Testing a 2-RDM bound against second-order perturbation theory: 6 electrons in 5 orbitals of the molecule C=C(C)SO

The molecule C₃H₆OS (SMILES C=C(C)SO, with its heavy atoms numbered from the left). Bond lengths in Å: C1–C2 1.32; C2–S 1.77. We keep 6 electrons in 5 localized RHF/6-31G orbitals, and freeze the other 42. Filled in the mean field: 1 = σ(C2–S), 2 = p(S), 3 = π(C1–C2). Empty: 4 = π*(C1–C2), 5 = σ*(C2–S).

H = Σ h_pq E_pq + ½ Σ (pq|rs)(E_pq E_rs − δ_qr E_ps), where E_pq = a_p†a_q + b_p†b_q, and a and b annihilate up and down electrons. Our bounds are for this finite model, defined by these rounded integrals, with h_pq = h_qp, (pq|rs) = (qp|rs) = (rs|pq) and all others zero. All energies are in millihartree.
h11 = −2830, h22 = −2091, h33 = −1978, h44 = −1725, h55 = −1976, h12 = −3, h13 = 1, h15 = −76, h23 = −109, h24 = 5, h25 = 3, h34 = 266, h45 = 1
(11|11) = 614, (11|22) = 399, (11|33) = 348, (11|44) = 377, (11|55) = 536, (22|22) = 473, (22|33) = 224, (22|44) = 239, (22|55) = 375, (33|33) = 455, (33|44) = 462, (33|55) = 349, (44|44) = 493, (44|55) = 382, (55|55) = 519
(12|12) = 30, (13|13) = 15, (14|14) = 18, (15|15) = 131, (23|23) = 5, (24|24) = 15, (25|25) = 20, (34|34) = 138, (35|35) = 11, (45|45) = 19
(11|12) = 1, (11|15) = 38, (11|23) = 25, (11|24) = −1, (11|25) = −1, (11|34) = −100, (11|45) = −1, (22|12) = 1, (22|15) = −72, (22|23) = 8, (22|24) = 42, (22|25) = −1, (22|34) = −40, (33|15) = 86, (33|23) = 1, (33|24) = −38, (33|34) = −2, (44|15) = 99, (44|23) = 3, (44|24) = −39, (44|34) = −16, (44|45) = −1, (55|12) = 1, (55|15) = 57, (55|23) = 19, (55|25) = −1, (55|34) = −100, (55|45) = −1
(12|13) = 12, (12|14) = −9, (12|25) = −21, (12|35) = 5, (12|45) = −11, (13|14) = −15, (13|25) = −2, (13|35) = 12, (13|45) = −15, (14|25) = −2, (14|35) = −13, (14|45) = 17, (15|23) = 7, (15|24) = −29, (15|34) = −44, (23|34) = −22, (24|34) = −4, (25|35) = 1, (25|45) = 2, (34|45) = 1, (35|45) = −14

To see why a bound on the energy E of the lowest singlet is loose, we weaken the correlation. Let F = Σ ε_p n_p, where ε is the diagonal of the Fock matrix, and replace H by F + λ(H − F). Does the bound get the energy right to second order in λ, and which conditions make it do so? The variational 2-RDM (two-electron reduced density matrix) lower bound, or bootstrap, is a semidefinite program. Its unknowns are the one- and two-body moments (expectation values), and it minimizes ⟨H⟩ under conditions that the true state meets. The moments that it finds, the minimizer, need not be those of any state. They can be taken real, and averaged over spin rotations. We start with the sum rules ⟨N⟩ = 6, ⟨E_pq N⟩ = 6⟨E_pq⟩ and ⟨S²⟩ = 0, and with ⟨O†O⟩ ≥ 0 for every O that removes two electrons (the P condition), adds two (Q) or moves one (G). At each step we try further conditions, shortlist them by their results, and from that list keep the cheapest that gains at least two thirds as much as the best, as λ → 0 when we aim at weak coupling and otherwise at λ = 1. But if we aim at weak coupling and some get the second order right, we keep the cheapest of those.

For orbital 1, say, α1 = a1†a1, β1 = b1†b1, α1′ = 1 − α1, n1 = E11, m1 = 2 − n1, S1 is its spin, and z1 and s1 project on zero and single occupation. A configuration lists the number of electrons in each orbital. The upper bound comes from a trial state, here the lowest singlet eigenvector, at −8515.657. Its main configurations, with their weights rounded down, are 22200 95.3%, 22020 3.4%, 02202 0.62%, 12111 0.24%, 11211 0.14%, 21120 0.09%. Numbers are computed in floating point unless they are called proved. Proved bounds are rounded outwards. Unproved energies and gains can be off by 1 in their last digit, as we round them so that they add up. Working uses the printed numbers, an expectation value given without working uses the unrounded moments, and a 0 may be a small number rounded.

The ε_p = h_pp + Σ_i [2(pp|ii) − (pi|pi)], summed over filled i, are −767, −407, −399, 260 and 382. The mean-field determinant has ⟨H⟩ = −8472.
Second-order perturbation theory lowers the energy by λ² times the sum over excitations of a squared matrix element divided by the rise in F. That is 138²/1318 ≈ 14.45 for 33→44, 131²/2298 ≈ 7.47 for 11→55, 4(13² − (−13)·(−44) + 44²)/1808 ≈ 3.39 for 13→45, 4(2² − (−2)·(−29) + 29²)/1816 ≈ 1.73 for 12→45, 20²/1578 ≈ 0.25 for 22→55, 15²/1334 ≈ 0.17 for 22→44, 18²/2054 ≈ 0.16 for 11→44, 11²/1562 ≈ 0.08 for 33→55 and 0.03 for the rest, which add up to 27.73.

At λ = 1, ½ and ¼, the lowest singlet's energy less the determinant's, divided by λ², is −43.657, −33.691 and −30.381. The gaps that P, Q and G leave, divided by λ², are 1.476, 0.858 and 0.721. Their limit as λ → 0 comes from another semidefinite program, for the first- and second-order changes in the moments, and is 0.646. It isn't zero, so P, Q and G get even the second-order energy wrong.

Step 1. We aim at weak coupling, and look at λ = ¼, with the lowest eigenvector there as the trial state. We show a few of the moments, rounded, in units of 10⁻⁶. We mostly pick ones that differ a lot from the trial state's, or that a test below depends on.
moment | meaning | trial state | minimizer
z1 | σ(C2–S) empty | 241 | 278
z3 | π(C1–C2) empty | 874 | 896
m1m3 | holes in σ(C2–S) times holes in π(C1–C2) | 126 | 257
n4n5 | electrons in π*(C1–C2) times electrons in σ*(C2–S) | 191 | 350
S1·S3 | spin correlation of σ(C2–S) and π(C1–C2) | −41 | −29
E43² | a pair from π(C1–C2) to π*(C1–C2) | −58982 | −59679
E51² | a pair from σ(C2–S) to σ*(C2–S) | −30727 | −32300
Against the trial state, the minimizer changes the terms of H that move no electrons by +0.047. Among the others, it saves most on moving a pair from σ(C2–S) to σ*(C2–S) (−0.052), then a pair from π(C1–C2) to π*(C1–C2) (−0.024), then a pair from σ(C2–S) to π*(C1–C2) (−0.016).

To leading order, a double excitation's probability is the square of its amplitude, the moment that moves two electrons from given filled to given empty spin orbitals. So the sum of those squares, divided by half the number of excited electrons, should be at most 1 to that order. It is 0.999 in the trial state and 1.026 in the minimizer, which gets more amplitude than it pays for in excited electrons.

To find the numbered tests, we scan thousands of simple inequalities at the minimizer, and pick a few that it breaks, favouring short ones with a large estimated gain.

Erdahl's T2 condition is ⟨O†O + OO†⟩ ≥ 0 for any sum O of products of a creator followed by two annihilators. The three-body terms cancel.
(1) This tests the amplitude for moving two electrons from σ(C2–S) and π*(C1–C2) to π(C1–C2) and σ*(C2–S) with the T2 operators u = b3†a3a4, v = b3†a1a5 and w = b1†a3a5, writing (u,v) for ⟨u†v + vu†⟩.
(u,u) = ⟨α3β3′α4 + α3′β3α4′⟩ = ⟨α3′ − α3′β3′ − α3′α4 + β3′α4⟩ = 950 − 896 − 949 + 903 = 8
(v,v) = ⟨α1β3′α5 + α1′β3α5′⟩ = ⟨α1′ − α1′β3′ − α1′α5 + β3′α5⟩ = 347 − 74 − 346 + 75 = 2
(w,w) = ⟨β1′α3α5 + β1α3′α5′⟩ = ⟨α3′ − β1′α3′ + β1′α5 − α3′α5⟩ = 950 − 74 + 272 − 59 = 1089
(u,v) = ⟨a1†a5†a4a3⟩ = 1
(u,w) = ⟨−a5†b3†b1a4⟩ = −140
(v,w) = ⟨−a3†b3†b1a1⟩ = −138
For O = 6u + 5v + w, (O,O) = 36(8) + 25(2) + 1089 + 60(1) + 12(−140) + 10(−138) = −1573, which is impossible. The trial state gives 147.

(2) W = 2 S1·S5 + S1·S3 vanishes unless σ(C2–S) has an unpaired electron. If only orbital 5 has one too, W ≥ −3/2, and if only 3 has, W ≥ −¾. If both have, W is ¾ in the quartet and −¾ ± ½√3 in the doublets. So, rounding down, W ≥ −(13/8) s1.
⟨(13/8) s1 + 2 S1·S5 + S1·S3⟩ = (13/8)(137) + 2(−111) + (−29) ≈ −28.4, which is impossible. The trial state gives 11.2.

T1 is like T2, but for products of three annihilators. T2′ extends T2 by letting each of its two squares add its own single annihilators, on any of the same orbitals, to O. Braces limit O to some orbitals. Three sets in braces give the orbitals for each of O's three factors. Doublet or quartet limits O to that spin. We can ask that a few orbitals have a positive reduced density matrix, with only the electron numbers and spins that the other orbitals can complete. Its higher moments are new unknowns, shared with any other condition on those orbitals.
A condition's cost is its number of Lagrange multipliers: one for an equation or inequality, and r(r + 1)/2 for each spin block with r rows, which makes 1000 for P, Q and G.
Several candidates are chosen in advance, with each factor on all the filled or all the empty orbitals. They include two blocks of T2′ that we already expect, together, to get the second order right. To search for good orbitals for another condition, we estimate the gains of many choices at the λ that we look at, solve with up to three of the most promising, and list the best at that λ. Other candidates may just take the orbitals of a numbered test. In all we solve with 19 conditions, and list 13.
condition | cost | gap/λ² at 1 | at ½ | at ¼ | as λ → 0
T2 on {1,5} | 39 | 1.476 | 0.853 | 0.706 | 0.629
quartet T1 | 55 | 1.476 | 0.858 | 0.721 | 0.646
density matrix of {1,3,5} | 91 | 1.122 | 0.570 | 0.455 | 0.407
density matrix of {1,4,5} | 91 | 1.165 | 0.558 | 0.442 | 0.396
T2′ on {1,3}†{1}{4,5} | 146 | 1.184 | 0.673 | 0.545 | 0.486
T1 on {1,4,5}{3,4,5}{3,4,5} | 163 | 0.980 | 0.454 | 0.372 | 0.365
T2 on {1,3}†{1,3}{4,5} | 172 | 0.878 | 0.341 | 0.229 | 0.199
T1 on {1,2,3}{1,2,3}{4,5} | 192 | 0.731 | 0.302 | 0.244 | 0.238
T2 on {4,5}†{1,2,3}{1,2,3} | 192 | 1.476 | 0.858 | 0.721 | 0.646
T2′ on {1,2,3}†{4,5}{4,5} | 259 | 0.729 | 0.233 | 0.103 | 0.046
T2 on {4,5}†{1,2,3}{4,5} | 378 | 1.003 | 0.387 | 0.271 | 0.230
T2′ on {4,5}†{1,2,3}{1,2,3} | 427 | 1.034 | 0.388 | 0.229 | 0.133
T2′ on {1,2,3}†{4,5}{4,5} plus T2′ on {4,5}†{1,2,3}{1,2,3} | 686 | 0.729 | 0.233 | 0.098 | 0.000
The cheapest that gets the second order right, to these digits, is T2′ on {1,2,3}†{4,5}{4,5} plus T2′ on {4,5}†{1,2,3}{1,2,3}. We keep T2′ on {1,2,3}†{4,5}{4,5} plus T2′ on {4,5}†{1,2,3}{1,2,3}.

Step 2. We aim at full strength, and look at λ = 1. The unit is now 10⁻⁴.
moment | meaning | trial state | minimizer
m1n5 | holes in σ(C2–S) times electrons in σ*(C2–S) | 302 | 326
m3n4 | holes in π(C1–C2) times electrons in π*(C1–C2) | 1437 | 1474
n4n5 | electrons in π*(C1–C2) times electrons in σ*(C2–S) | 53 | 95
S4·S5 | spin correlation of π*(C1–C2) and σ*(C2–S) | −16 | −5
E51 | an electron from σ(C2–S) to σ*(C2–S) | 21 | 22
Against the trial state, the minimizer changes the terms of H that move no electrons by +1.61. Among the others, it saves most on moving an electron from σ(C2–S) to σ*(C2–S) (−0.45), then two electrons from σ(C2–S) and π(C1–C2) to π*(C1–C2) and σ*(C2–S) (−0.33), then a pair from σ(C2–S) to σ*(C2–S) (−0.32).

(3) This tests the amplitude for moving a pair from σ(C2–S) to p(S) with the T1 operators u = a1b1a5, v = a1a3b4 and w = a2b2a5.
(u,u) = ⟨α1β1α5 + α1′β1′α5′⟩ = ⟨α5 + α1′β1′ − α1′α5 − β1′α5⟩ = 94 + 69 − 89 − 73 = 1
(v,v) = ⟨α1α3β4 + α1′α3′β4′⟩ = ⟨β4 + α1′α3′ − α1′β4 − α3′β4⟩ = 389 + 14 − 22 − 366 = 15
(w,w) = ⟨α2β2α5 + α2′β2′α5′⟩ = ⟨α5 + α2′β2′ − α2′α5 − β2′α5⟩ = 94 + 8 − 10 − 11 = 81
(u,v) = ⟨−a5†b1†b4a3⟩ = −7
(u,w) = ⟨a2†b2†b1a1⟩ = 20
(v,w) = 0
For O = 5u + 2v − w, (O,O) = 25(1) + 4(15) + 81 + 20(−7) − 10(20) − 4(0) = −174, which is impossible. The trial state gives 47.

(4) This tests the amplitude for moving two electrons from σ(C2–S) and π*(C1–C2) to π(C1–C2) and σ*(C2–S) with the T2 operators u = b1†a1a5, v = b1†a3a4 and w = b3†a1a4.
(u,u) = ⟨α1β1′α5 + α1′β1α5′⟩ = ⟨α1′ − α1′β1′ − α1′α5 + β1′α5⟩ = 90 − 69 − 89 + 73 = 5
(v,v) = ⟨β1′α3α4 + β1α3′α4′⟩ = ⟨α3′ − β1′α3′ + β1′α4 − α3′α4⟩ = 371 − 20 + 22 − 371 = 2
(w,w) = ⟨α1β3′α4 + α1′β3α4′⟩ = ⟨α1′ − α1′β3′ − α1′α4 + β3′α4⟩ = 90 − 20 − 20 + 366 = 416
(u,v) = ⟨a1†a5†a4a3⟩ = 0
(u,w) = ⟨−a5†b3†b1a4⟩ = −50
(v,w) = ⟨−a3†b3†b1a1⟩ = −31
For O = 7u + 5v + w, (O,O) = 49(5) + 25(2) + 416 + 70(0) + 14(−50) + 10(−31) = −299, which is impossible. The trial state gives 178. Mixing in 299/477 ≈ 63% of the trial state would repair it, so alone it can close at most that much of the gap.

We solve with 12 conditions, and list 7.
condition | cost | gap/λ² at 1 | at ½ | at ¼ | as λ → 0
(4) alone | 1 | 0.667 | 0.203 | 0.087 | 0.000
T1 on {1,2,3}{4,5}{4,5} | 84 | 0.642 | 0.185 | 0.077 | 0.000
doublet T2 on {1,5}†{1,5}{3,4} | 136 | 0.627 | 0.213 | 0.092 | 0.000
T1 on {1,2}{4,5}{1,2,3} | 157 | 0.585 | 0.160 | 0.067 | 0.000
T1 on {1,2,3}{1,2,3}{4,5} | 192 | 0.541 | 0.147 | 0.060 | 0.000
T2 on {1,3,4,5}†{5}{1,3,5} | 246 | 0.580 | 0.177 | 0.075 | 0.000
T1 on {1,2}{4,5}{1,2,3,5} | 289 | 0.541 | 0.151 | 0.064 | 0.000
We keep T1 on {1,2}{4,5}{1,2,3}.

Step 3. We aim at full strength, and look at λ = 1. The unit is now 10⁻⁵.
moment | meaning | trial state | minimizer
m1n4 | holes in σ(C2–S) times electrons in π*(C1–C2) | 556 | 780
m3n5 | holes in π(C1–C2) times electrons in σ*(C2–S) | 390 | 631
n4n5 | electrons in π*(C1–C2) times electrons in σ*(C2–S) | 530 | 809
S1·S5 | spin correlation of σ(C2–S) and σ*(C2–S) | −205 | −250
E51 | an electron from σ(C2–S) to σ*(C2–S) | 213 | 191
Against the trial state, the minimizer changes the terms of H that move no electrons by +1.44. Among the others, it saves most on moving an electron from σ(C2–S) to σ*(C2–S) (−0.46), then two electrons from σ(C2–S) and π(C1–C2) to π*(C1–C2) and σ*(C2–S) (−0.31), then a pair from π(C1–C2) to π*(C1–C2) (−0.26).

(5) This tests the amplitude for moving two electrons from σ(C2–S) and π*(C1–C2) to π(C1–C2) and σ*(C2–S) with the T1 operators u = a1b4a5, v = a1b3a5 and w = a3a5b5.
(u,u) = ⟨α1β4α5 + α1′β4′α5′⟩ = ⟨α1′ − α1′β4 − α1′α5 + β4α5⟩ = 887 − 214 − 873 + 241 = 41
(v,v) = ⟨α1β3α5 + α1′β3′α5′⟩ = ⟨α5 + α1′β3′ − α1′α5 − β3′α5⟩ = 944 + 185 − 873 − 176 = 80
(w,w) = ⟨α3α5β5 + α3′α5′β5′⟩ = ⟨α3′ − α3′α5 − α3′β5 + α5β5⟩ = 3721 − 140 − 176 + 740 = 4145
(u,v) = ⟨−b4†b3α1′ + b4†b3α5⟩ = −(−17) + 22 = 39
(u,w) = ⟨−a3†b5†b4a1⟩ = −497
(v,w) = ⟨−a3†b5†b3a1⟩ = −11
For O = 8u − 3v + w, (O,O) = 64(41) + 9(80) + 4145 − 48(39) + 16(−497) − 6(−11) = −2269, which is impossible. The trial state gives 1523.

(6) This tests the amplitude for moving two electrons from σ(C2–S) and π*(C1–C2) to π(C1–C2) and σ*(C2–S) with the T2 operators u = b1†a1a5 and v = b3†a1a4.
(u,u) = ⟨α1β1′α5 + α1′β1α5′⟩ = ⟨α1′ − α1′β1′ − α1′α5 + β1′α5⟩ = 887 − 679 − 873 + 706 = 41
(v,v) = ⟨α1β3′α4 + α1′β3α4′⟩ = ⟨α1′ − α1′β3′ − α1′α4 + β3′α4⟩ = 887 − 185 − 175 + 3632 = 4159
(u,v) = ⟨−a5†b3†b1a4⟩ = −497
For O = 8u + v, (O,O) = 64(41) + 4159 + 16(−497) = −1169, which is impossible. The trial state gives 725.

We solve with 10 conditions, and list 6.
condition | cost | gap/λ² at 1 | at ½ | at ¼ | as λ → 0
(6) with any coefficients | 3 | 0.541 | 0.154 | 0.066 | 0.000
T1 on {5}{1,5}{3,4} | 24 | 0.551 | 0.154 | 0.066 | 0.000
quartet T1 | 55 | 0.585 | 0.160 | 0.067 | 0.000
T2′ on {1,2} | 81 | 0.585 | 0.160 | 0.067 | 0.000
T1 on {1,3,4,5} | 220 | 0.498 | 0.137 | 0.058 | 0.000
T2 on {1,2,3}†{1,2,3}{4,5} | 837 | 0.505 | 0.131 | 0.053 | 0.000
We keep T1 on {1,3,4,5}.

Step 4. We aim at full strength, and look at λ = 1.
moment | meaning | trial state | minimizer
m2 | holes in p(S) | 326 | 432
m3n4 | holes in π(C1–C2) times electrons in π*(C1–C2) | 14370 | 14634
n4n5 | electrons in π*(C1–C2) times electrons in σ*(C2–S) | 530 | 723
E51 | an electron from σ(C2–S) to σ*(C2–S) | 213 | 199
E32n4 | an electron from p(S) to π(C1–C2), times electrons in π*(C1–C2) | 1540 | 1703
Against the trial state, the minimizer changes the terms of H that move no electrons by +1.15. Among the others, it saves most on moving an electron from σ(C2–S) to σ*(C2–S) (−0.35), then two electrons from σ(C2–S) and π(C1–C2) to π*(C1–C2) and σ*(C2–S) (−0.28), then a pair from π(C1–C2) to π*(C1–C2) (−0.25).

(7) This tests the amplitude for moving an electron from p(S) to π(C1–C2) with the T1 operators u = a3a4b4, v = a2a4b4 and w = a3a5b5.
(u,u) = ⟨α3α4β4 + α3′α4′β4′⟩ = ⟨α3′ − α3′α4 − α3′β4 + α4β4⟩ = 3713 − 3682 − 3635 + 3668 = 64
(v,v) = ⟨α2α4β4 + α2′α4′β4′⟩ = ⟨α2′ − α2′α4 − α2′β4 + α4β4⟩ = 216 − 171 − 90 + 3668 = 3623
(w,w) = ⟨α3α5β5 + α3′α5′β5′⟩ = ⟨α3′ − α3′α5 − α3′β5 + α5β5⟩ = 3713 − 105 − 143 + 712 = 4177
(u,v) = ⟨−a3†a2 + a3†a2α4 + a3†a2β4⟩ = −386 + 393 + 459 = 466
(u,w) = ⟨a5†b5†b4a4⟩ = 244
(v,w) = 0
For O = 16u − 2v − w, (O,O) = 256(64) + 4(3623) + 4177 − 64(466) − 32(244) + 4(0) = −2579, which is impossible. The trial state gives 3881.

We solve with 8 conditions, and list 6.
condition | cost | gap/λ² at 1 | at ½ | at ¼ | as λ → 0
T1 on {1,2,3}{1,2,3}{4,5} | 192 | 0.489 | 0.134 | 0.056 | 0.000
T1 on {2,3,4,5} | 220 | 0.451 | 0.121 | 0.052 | 0.000
density matrix of {1,3,4,5} | 475 | 0.117 | 0.028 | 0.007 | 0.000
T2 on {1,3,4,5}†{1,2}{4,5} | 664 | 0.429 | 0.125 | 0.053 | 0.000
T2 on {1,2,3}†{1,2,3}{4,5} | 837 | 0.456 | 0.123 | 0.050 | 0.000
all of T1 | 875 | 0.190 | 0.035 | 0.008 | 0.000
We keep the density matrix of {1,3,4,5}.

At λ = 1 the gap is now 0.117, and the error in the second-order energy has gone from 0.646 to 0.000. Leaving out each addition in turn would lose 0.004, 0.000, 0.000 and 0.381 at λ = 1. For comparison, P, Q and G would leave 0.198 with all of T1 at a cost of 875, or 0.012 with all of T2′ at a cost of 10455.

For the conditions that we kept, the Lagrange multipliers write H as a constant plus terms with nonnegative expectation values (a sum-of-squares certificate, too long to print). Rounding them and the trial state, checking in exact arithmetic and rounding the result outwards proves −8515.775 ≤ E ≤ −8515.656.
Evaluating the certificate in the trial state shows where the remaining gap is, rounded so as to add up: 0.009 in P, 0.018 in Q, 0.077 in G, 0.002 in T2′ on {1,2,3}†{4,5}{4,5} plus T2′ on {4,5}†{1,2,3}{1,2,3} and 0.011 in the density matrix of {1,3,4,5}. The other conditions have under 0.001 each.